A two-dimensional donor in a lens-shaped cavity and an electric field

Hard parabolas keep an electron to r + z < 6 and r − z < 12, with H = −½∇² − 1/r + 0.05z, in effective atomic units. Enclose E, the lowest level that is odd in y, in the continuum (y, z) plane.

Bounds are rounded outwards (lower ones down, upper ones up), as are the least and greatest ratios before they are added. Gaps come from the printed numbers.

The cavity runs from z = −6 to 3, so the free atom gives E ≥ −2/9 − 0.3.

With ξ = r + z, η = r − z and ψ = y f(ξ)g(η), r(H − ε)ψ/ψ = α(ξ) + β(η) − 1, where
  αf = −ξf″ − 1.5f′ + (0.0125ξ² − ½εξ)f,
  βg = −ηg″ − 1.5g′ + (−0.0125η² − ½εη)g.
For positive f and g that vanish at the wall, min α + min β ≥ 1 proves E ≥ ε, and max α + max β ≤ 1 proves E ≤ ε, since (H − ε)ψ/ψ then has one sign (Barta). Put ξ = 6t in f and η = 12t in g, with derivatives in t from now on. When a quotient's numerator and denominator are expanded in t^j(1 − t)^(n − j), it is a weighted mean of the ratios of their coefficients.

At ε = −0.28:
  6αf = −t f″ − 1.5f′ + (5.04t + 2.7t²)f, and a finite α needs f″(1) = −(3/2)f′(1),
  f = (1 − t)(15 − 24t + 20t² − 9t³ + 2t⁴) = 15 − 39t + 44t² − 29t³ + 11t⁴ − 2t⁵,
  α = (58.5 − 85.9t + 62.54t² − 19t³ + 8.64t⁴ − 14.22t⁵ + 5.4t⁶)/[6(15 − 24t + 20t² − 9t³ + 2t⁴)],
  with ratios 58.5/90 ≈ 0.6500, 265.1/396 ≈ 0.6694, 510.54/750 ≈ 0.6807, 542.16/786 ≈ 0.6898, 345.38/480 ≈ 0.7195, 117.72/162 ≈ 0.7267, 15.96/24 ≈ 0.6650.
  βg = −(1/12)t g″ − 0.125g′ + (1.68t − 1.8t²)g, and a finite β needs g″(1) = −(3/2)g′(1),
  g = (1 − t)(11 − 20t + 25t² − 15t³ + 3t⁴) = 11 − 31t + 45t² − 40t³ + 18t⁴ − 3t⁵,
  β = (3.875 + 3.605t − 33.275t² + 71.125t³ − 70.2t⁴ + 32.04t⁵ − 5.4t⁶)/(11 − 20t + 25t² − 15t³ + 3t⁴),
  with ratios 3.875/11 ≈ 0.3523, 26.855/46 ≈ 0.5838, 42.875/90 ≈ 0.4764, 51.575/105 ≈ 0.4912, 37.7/73 ≈ 0.5164, 13.19/27 ≈ 0.4885, 1.77/4 ≈ 0.4425.
Since 0.650 + 0.352 > 1, E ≥ −0.28.

At ε = −0.17:
  αf = −(1/6)t f″ − 0.25f′ + (0.51t + 0.45t²)f,
  f = (1 − t)(13 − 17t + 10t² − 2t³) = 13 − 30t + 27t² − 12t³ + 2t⁴,
  α = (7.5 − 8.37t + 3.18t² − 2.55t³ + 3.48t⁴ − 0.9t⁵)/(13 − 17t + 10t² − 2t³),
  with ratios 7.5/13 ≈ 0.5769, 29.13/48 ≈ 0.6069, 44.7/72 ≈ 0.6208, 31.77/56 ≈ 0.5673, 11.94/23 ≈ 0.5191, 2.34/4 ≈ 0.5850.
  βg = −(1/12)t g″ − 0.125g′ + (1.02t − 1.8t²)g,
  g = (1 − t)(6 − 6t + 9t² − 5t³) = 6 − 12t + 15t² − 14t³ + 5t⁴,
  β = (1.5 + 1.37t − 9.42t² + 19.98t³ − 21.3t⁴ + 9t⁵)/(6 − 6t + 9t² − 5t³),
  with ratios 1.5/6 ≈ 0.2500, 8.87/24 ≈ 0.3696, 11.06/45 ≈ 0.2458, 14.94/46 ≈ 0.3248, 3.38/23 ≈ 0.1470, 1.13/4 ≈ 0.2825.
Since 0.621 + 0.370 < 1, E ≤ −0.17.

Polynomials fitted to flatten α and β do better, and are checked exactly. Numerical solutions guide the fits and each ε. The ranges are taken at ε ≈ E, and gaps are relative to the free level's binding 2/9. Degrees 2 and 3 gave no enclosure.
degree | range of α | range of β | lower | upper | relative gap | seconds
4 | 0.054 | 0.11 | −0.34 | −0.19 | 0.68 | 0.2
6 | 1.5e-4 | 0.012 | −0.2255 | −0.2194 | 0.027 | 0.1
8 | 3.9e-6 | 4.0e-4 | −0.22188 | −0.22169 | 8.6e-4 | 0.1
11 | 1.4e-9 | 2.2e-6 | −0.22178027 | −0.22177931 | 4.3e-6 | 0.1
15 | 5.8e-14 | 8.6e-10 | −0.22177978384 | −0.22177978345 | 1.8e-9 | 0.2
α and β approach the separation constants 0.6277 and 0.3723 (uncertified).

Varying the coefficient of z:
coefficient of z | lower | upper
−0.05 | −0.15035 | −0.15034
0 | −0.17283 | −0.17282
0.05 | −0.22178 | −0.22177
0.1 | −0.31021 | −0.31020
E is concave in that coefficient, so at 0.05 the chords give −1.77 ≤ ⟨z⟩ ≤ −0.97.